The mixture A₁₀B₅ in a one-dimensional trap, with contact forces

Ten bosons A of mass 4 and five bosons B of mass 1 move in ℝ, each with p²/2m + ½mx² (ħ = ω = 1). A pair at distance r has V = 0 for AA, V = −0.05δ(r) for AB and V = −0.1δ(r) for BB. E is the ground-state energy.

Bounds, including those on the pairs' levels, are rounded outwards (lower ones down, upper ones up). The gap and percentages come from the printed numbers.

The total mass is 40 + 5 = 45. Post's identity makes H − 1/2 a sum of pair terms ½wp² + ½kr² + V, with k = mm′/45 and w = (m + m′)²/(45mm′). For gδ(r) the lowest level is η√(wk), where 2Γ(¾ − η/2)/Γ(¼ − η/2) = −γ and γ = g/(w³k)^¼.
pair | number | k | w | √(wk) | γ | η | level ≥
AA | 45 | 16/45 | 4/45 | 0.17778 | 0 | 0.50000 | 0.0888
AB | 50 | 4/45 | 5/36 | 0.1111 | −0.40249 | 0.2335 | 0.0259
BB | 10 | 1/45 | 4/45 | 0.04444 | −1.591 | −1.1814 | −0.0526
So E ≥ 0.5 + 45 × 0.0888 + 50 × 0.0259 − 10 × 0.0526 = 5.2650.

The internal kinetic energy of A₁₀ and B₅ can be reshared, since any normalized mix of pᵢ − P/N, pⱼ − P′/N′ and two species' relative momentum is conjugate to r, with P and P′ their total momenta. A share s from N bosons of total mass M gives like pairs w = 4s/M, and n unlike pairs √w = Σ√(s(N − 1)²/Mn) + √((M + M′)²/45MM′n). A gives 0.8 (was 8/9) to AA and 0.2 (was 1/9) to AB; B gives 0.74 (was 8/9) to AB and 0.26 (was 1/9) to BB (10 ms to optimize).
pair | w, rounded down | √(wk) | γ | η | level ≥
AA | 0.8 × 1/10 ≥ 0.080000 | 0.1687 | 0 | 0.5000 | 0.0843
AB | [√(0.2 × 81/2000) + √(0.74 × 8/125) + √(9/2000)]² ≥ 0.14040 | 0.1117 | −0.3992 | 0.2360 | 0.0263
BB | 0.26 × 4/5 ≥ 0.20800 | 0.06799 | −0.84092 | −0.1648 | −0.0113
Now E ≥ 0.5 + 45 × 0.0843 + 50 × 0.0263 − 10 × 0.0113 = 5.4955.

From above take exp(−½Σar²), with a = 0.357 for AA, 0.115 for AB and 0.0474 for BB. A pair has ⟨r²⟩ = (1/2)R and ⟨δ⟩ = 1/√(πR), where R is its resistance in a network of conductances a. Modes within A have stiffness 10 × 0.357 + 5 × 0.115 = 4.145 and within B have stiffness 10 × 0.115 + 5 × 0.0474 = 1.387. Energies are rounded up.
pair | R | (1/4)a(1/m + 1/m′) | (1/4)kR | ⟨V⟩ | all such pairs
AA | 2/4.145 ≈ 0.4825 | 0.04463 | 0.04289 | 0 | 3.93840
AB | (9/10)/4.145 + (4/5)/1.387 + 1/5.750 ≈ 0.9678 | 0.03594 | 0.02151 | −0.02867 | 1.43900
BB | 2/1.387 ≈ 1.442 | 0.02370 | 0.00802 | −0.04698 | −0.15260
With the centre of mass, E ≤ 5.7248.

So 5.4955 ≤ E ≤ 5.7248. The gap 0.2293 is 12% of the trial state's Σ|⟨V⟩| = 1.90, and resharing closed 50% of Post's. Gaussians of the unrounded widths overshoot the reshared levels by totals of 0.0018 for AA, 0.1404 for AB and 0.0840 for BB, leaving 0.0031 for the trial state's extra kinetic energy and rounding.

Changing only AB gives:
V for AB | A's share to AB | Post | reshared | upper
0.05δ(r) | 0.09 | 7.830 | 8.132 | 8.339
−0.025δ(r) | 0.15 | 6.060 | 6.305 | 6.424
−0.1δ(r) | 0.33 | 3.260 | 3.604 | 4.221